Young-diagram inequalities for the SU(4) bond-alternating diamond chain

For each n ∈ ℤ, the sites aₙ, bₙ and cₙ have four states (colours), P swaps two sites, and

H = Σₙ [4 [P(aₙ, bₙ) + P(aₙ, cₙ)] + P(bₙ, aₙ₊₁) + P(cₙ, aₙ₊₁) + 3 P(bₙ, cₙ)].

Bound the ground-state energy per cell, e, in exact rationals.

Bounds and percentage ranges are rounded outwards (lower ends down, upper ends up), but values after ≈ are rounded to the nearest. The gap and percentages come from the printed bounds.

Averaged over n, let x = ⟨P(aₙ, bₙ) + P(aₙ, cₙ)⟩/2, y = ⟨P(bₙ, aₙ₊₁) + P(cₙ, aₙ₊₁)⟩/2 and z = ⟨P(bₙ, cₙ)⟩, so that e = 8x + 2y + 3z. A block here is two groups of sites, with one coupling inside each and one between them. The sum P(A) of all swaps in a group equals Σ(column − row) over the boxes of its Young diagram, which has at most four rows and is written by row lengths. The swaps across are P(A; B) = P(A ∪ B) − P(A) − P(B), and α⊗β → γ gives the diagrams of A, B and A ∪ B. A block's lowest level, averaged over its images under the lattice's symmetries, is a linear inequality on the means, and a linear program combines these.

Single bonds give x ≥ −1, y ≥ −1 and z ≥ −1, so e ≥ −8 − 2 − 3 = −13. Such blocks of three or four gain nothing in x, y and z alone.

Blocks of five sites:
- P(b₁, c₁, b₂, c₂; a₂) is least for [211]⊗[1] → [2111], at −5 + 2 = −3, so x + y ≥ −3/2 (the last optimum had −2).
Then e = 6x + 2(x + y) + 3z ≥ −6 − 3 − 3 = −12. An optimal point is x = −1, y = −1/2, z = −1. Such blocks of six gain nothing in x, y and z alone.

Bring in the uncoupled p = ⟨P(bₙ, cₙ₊₁) + P(cₙ, bₙ₊₁)⟩/2 and q = ⟨P(bₙ, bₙ₊₁) + P(cₙ, cₙ₊₁)⟩/2, which must cancel in the end:
- 3P(c₁, b₂, c₂; a₂) − P(c₁, b₂, c₂) is least for [111]⊗[1] → [1111], at 3(−6 + 3) − (−3) = −6, tied with [21]⊗[1] → [211] and [3]⊗[1] → [31], so 6x + 3y − z − p − q ≥ −6.
- P(b₁, c₁, a₂, b₂, c₂) is least in [2111], at −1 − 2 − 3 + 1 = −5, so x + y + z + p + q ≥ −5/2.
Then e = (9/2)x + (1/2)(6x + 3y − z − p − q) + (1/2)(x + y + z + p + q) + 3z ≥ −9/2 − 3 − 5/4 − 3 = −47/4 = −11.75. An optimal point is x = −1, y = −3/8, z = −1, p = −1/20, q = −3/40.

Bring in the uncoupled r = ⟨P(aₙ, aₙ₊₁)⟩ and t = ⟨P(aₙ, bₙ₊₁) + P(aₙ, cₙ₊₁)⟩/2, which must cancel in the end:
- P(a₁, b₁, c₁, a₂, b₂, c₂) is least in [2211], at −1 − 2 − 3 + 1 = −5, so 4x + 2y + 2z + 2p + 2q + r + 2t ≥ −5.
- −3P(a₂, b₂, c₂; a₁) + P(a₂, b₂, c₂) is least for [111]⊗[1] → [211], at −3(−2 + 3) + (−3) = −6, tied with [21]⊗[1] → [31] and [3]⊗[1] → [4], so 2x + z − 3r − 6t ≥ −6.
Then e = (23/6)x + (1/2)(6x + 3y − z − p − q) + (1/4)(4x + 2y + 2z + 2p + 2q + r + 2t) + (1/12)(2x + z − 3r − 6t) + (35/12)z ≥ −23/6 − 3 − 5/4 − 1/2 − 35/12 = −23/2 = −11.5. An optimal point is x = −1, y = −1/4, z = −1, p = 0, q = 1/4, r = 1/2, t = 1/4.

All two-group blocks of up to six among seven consecutive sites (ordered a₁, b₁, c₁, a₂, …), with 11 unknowns, stay at −23/2. The uncoupled p, q, r and t were picked with hindsight, by trying subsets of the means in this program's certificate.

From above, take products of antisymmetrized blocks. A swap is −1 inside one, and between blocks its mean is the chance of equal colours. Periods of 1, 2, 3 and 4 cells were searched.
- Single sites, repeated every cell: give colour 1 to a₁, colour 2 to b₁ and colour 3 to c₁. Then x = 0, y = 0 and z = 0, so e ≤ 0.
- Pairs, repeated every four cells: antisymmetrize a₁b₁ in colours {1, 2}, c₁a₂ in colours {3, 4}, b₂c₂ in colours {1, 2}, a₃b₃ in colours {3, 4}, c₃a₄ in colours {1, 2} and b₄c₄ in colours {3, 4}. Then x = (−2×1 + 6×0)/8 = −1/4, y = (−2×1 + 6×0)/8 = −1/4 and z = (2×0 − 2×1)/4 = −1/2, so e ≤ −4.
- Up to four sites, repeated every two cells: antisymmetrize a₁b₁c₁ in colours {1, 2, 3} and a₂b₂c₂ in colours {1, 2, 4}. Then x = −1, y = 2/9 and z = −1, so e ≤ −95/9 ≈ −10.5556.

Numerically, weighted clusters of 8 sites certify e ≥ −11.040 (0.7 s for the best cluster tried), and a matrix-product state of bond dimension 32 certifies e ≤ −10.876 (9 s). The gap between the rational bounds −23/2 and −95/9 is 0.944, about 6.7% of the best upper bound's depth below the infinite-temperature energy of 3.25. By the numerical bounds, the rational lower bound's own error is 48 to 67% of that gap.

The matrix-product state has x = −0.9789, y = −0.0229, z = −0.9998, p = 0.1616, q = 0.1616, r = 0.1297 and t = 0.2198 (uncertified). Its excess over −23/2, which includes its own error, is the sum of each inequality's slack times its multiplier:

inequality | slack | multiplier | product
x ≥ −1 | 0.0211 | 23/6 | 0.0809
6x + 3y − z − p − q ≥ −6 | 0.7345 | 1/2 | 0.3673
4x + 2y + 2z + 2p + 2q + r + 2t ≥ −5 | 0.2547 | 1/4 | 0.0637
2x + z − 3r − 6t ≥ −6 | 1.3345 | 1/12 | 0.1112
z ≥ −1 | 0.0002 | 35/12 | 0.0006

These products, from the rounded means, add up to 0.6237.